An infinite planar polyene chain of PbH, with a cell of 8.8 bohr and model ions

The chain runs along x with period a = 8.8 bohr, and each cell holds Pb at (0, 1.25, 0), (1/2, −1.25, 0) and H at (0, 4.6, 0), (1/2, −4.6, 0), given as (x/a, y, z) with y and z in bohr. The atoms are clamped model ions, with Z = 4, r_c = 1.15 for Pb, and Z = 1, r_c = 0 for H (a bare nucleus). They repel as point charges, and attract an electron by −Z[erf(2r/r_c + 2) + erf(2r/r_c − 2)]/2r. Electrons, N = 10 per cell, move in all of three-dimensional space with kinetic energy p²/2 and repulsion 1/r (atomic units). Bound the ground-state energy per cell, e, in the limit of long periodic supercells.

Bounds are rounded outwards (lower ones down, upper ones up). Gaps and percentages come from the printed numbers.

From below. Replace the repulsion by erf(r/s)/r with s = 2.1, which is smaller and has a positive Fourier transform. Its energy then lies above its tangent at any reference charge (Onsager). Neutralize each ion by Gaussian clouds ∝ exp(−r²/w²), with the charges Pb 4 (w = 2.3); H 1 (w = 1). The electrons become independent, and a cloud of charge q adds q erf(r/√(w² + s²))/r to its ion's potential, which makes it short-ranged:

r | 0.6 | 1 | 3 | 4 | 6
Pb | 0.84 | −0.023 | −0.23 | −0.069 | −0.0043
H | −1.2 | −0.54 | −0.023 | −0.0038 | ≈ 0

The constants per cell are −N/(s√π) = −2.687 for the electrons' self-energy, −5.109 for the clouds', and 0.768 from the leftover repulsions Σqq′ erfc(d/√(w² + w′² + s²))/d between sites at distance d. They come from these pairs, at unrounded d:

pair | d | number per cell | energy
Pb–H | 3.350 | 2 | 0.352
Pb–Pb | 5.061 | 2 | 0.408
Pb–H | 7.320 | 4 | 0.003
Pb–Pb | 8.800 | 2 | 0.005
others | – | – | 8×10⁻⁵

Neumann walls can only lower the levels, so cut space at a centred tube of cross-section 18 × 12. Outside it the potential exceeds −0.0087, so nothing there lies below the Fermi level, −0.0903. Each screened ion's potential is negative from the walls on, so adding its mirror images lowers the potential inside and makes it periodic. Those bands are certified with 4528 cosine and plane waves, where a Schur complement for the others costs 0.093, and on 18 k-points, where concavity in k costs 0.0020. With both allowances they sum to at least −2.761, and the occupied ones, with all but the farthest waves' part of that complement, are:

band | parity | near k = 0 | sampled range | electrons | energy
1 | even in z | −0.425 | −0.425 to −0.383 | 2 | −0.819
2 | even in z | −0.339 | −0.375 to −0.339 | 2 | −0.703
3 | even in z | −0.261 | −0.262 to −0.261 | 2 | −0.523
4 | even in z | −0.186 | −0.261 to −0.186 | 2 | −0.459
5 | odd in z | −0.130 | −0.130 to −0.080 | 1.78 | −0.204
6 | even in z | −0.093 | −0.093 to −0.030 | 0.22 | −0.021
The energies total −2.729. Concavity, the farthest waves and rounding take off another 0.032.

From above. Take Bloch orbitals that vanish on the walls (3981 waves, periodic parts frozen around each of 6 k-points). Confining the electric field to the tube can only raise its energy (Thomson), which bounds the electrostatics by an Ewald sum over mirror images, whose cores only repel. The freezing damps exchange at separation r by no more than a factor 1 − (r/29)², and what lies beyond is negative and dropped.

trial state | kinetic | ions and Hartree ≤ | exchange ≤ | e ≤ | time
unpolarized | 3.041 | −8.412 | −2.302 | −7.67 | 7 s

The lower bound depends on the clouds as follows, each with its own s. The sums list the three constants in the order above, and gaps are relative to the trial state's exchange energy.

clouds | s | constants + bands | e ≥ | gap to −7.67, over 2.302 | time
points (w = 0) | 3 | −1.881 − 6.394 + 0.382 − 2.789 | −10.69 | 131% | 59 s
Pb 4 (w = 2.3); H 1 (w = 1) | 2.1 | −2.687 − 5.109 + 0.768 − 2.761 | −9.79 | 92% | 55 s
Pb 4 (w = 2.3); H 0.6 (w = 0.76) + 0.4 (w = 1.4) | 2.1 | −2.687 − 5.103 + 0.774 − 2.773 | −9.79 | 92% | 53 s

At fixed clouds, s trades two losses, measured here in the best trial state: the dropped repulsion erfc(r/s)/r, mirror images included, and the energy of the density's fluctuations about its mean.

s | dropped repulsion | fluctuations | constants + bands | e ≥
0.95 | 0.213 | 3.83 | −5.939 − 5.990 + 0.405 − 0.598 | −12.13
1.5 | 0.505 | 1.86 | −3.761 − 5.588 + 0.542 − 1.415 | −10.23
2.1 | 0.938 | 1.02 | −2.687 − 5.109 + 0.768 − 2.761 | −9.79
2.6 | 1.37 | 0.671 | −2.170 − 4.717 + 1.014 − 4.066 | −9.94
3.2 | 1.96 | 0.440 | −1.763 − 4.279 + 1.370 − 5.735 | −10.41

The walls can also be moved in. The spreads are the electrons' uncertified rms y and z.

tube | potential outside ≥ | e ≥ (Neumann) | spread | e ≤ (Dirichlet) | spread
14 × 8 | −0.15 | −9.96 | some at the floor | −7.44 | 2.72, 1.36
16 × 10 | −0.039 | −9.82 | 2.83, 1.53 | −7.62 | 2.77, 1.48
18 × 12 | −0.0087 | −9.79 | 2.81, 1.53 | −7.67 | 2.79, 1.55

So −9.79 ≤ e ≤ −7.67, a gap of 0.212 per electron. Per cell it is 92% of the trial exchange energy and 28% of the upper bound's size. Narrowing the tube to 14 × 8 costs 0.17 below and 0.23 above, and there the proved floor outside, which is not sharp, limits the Fermi level. At s = 2.1 the two losses make up 44.2% and 48.1% of the gap, and the band sum's allowances 4.5%, which leaves 3.2% for the rest.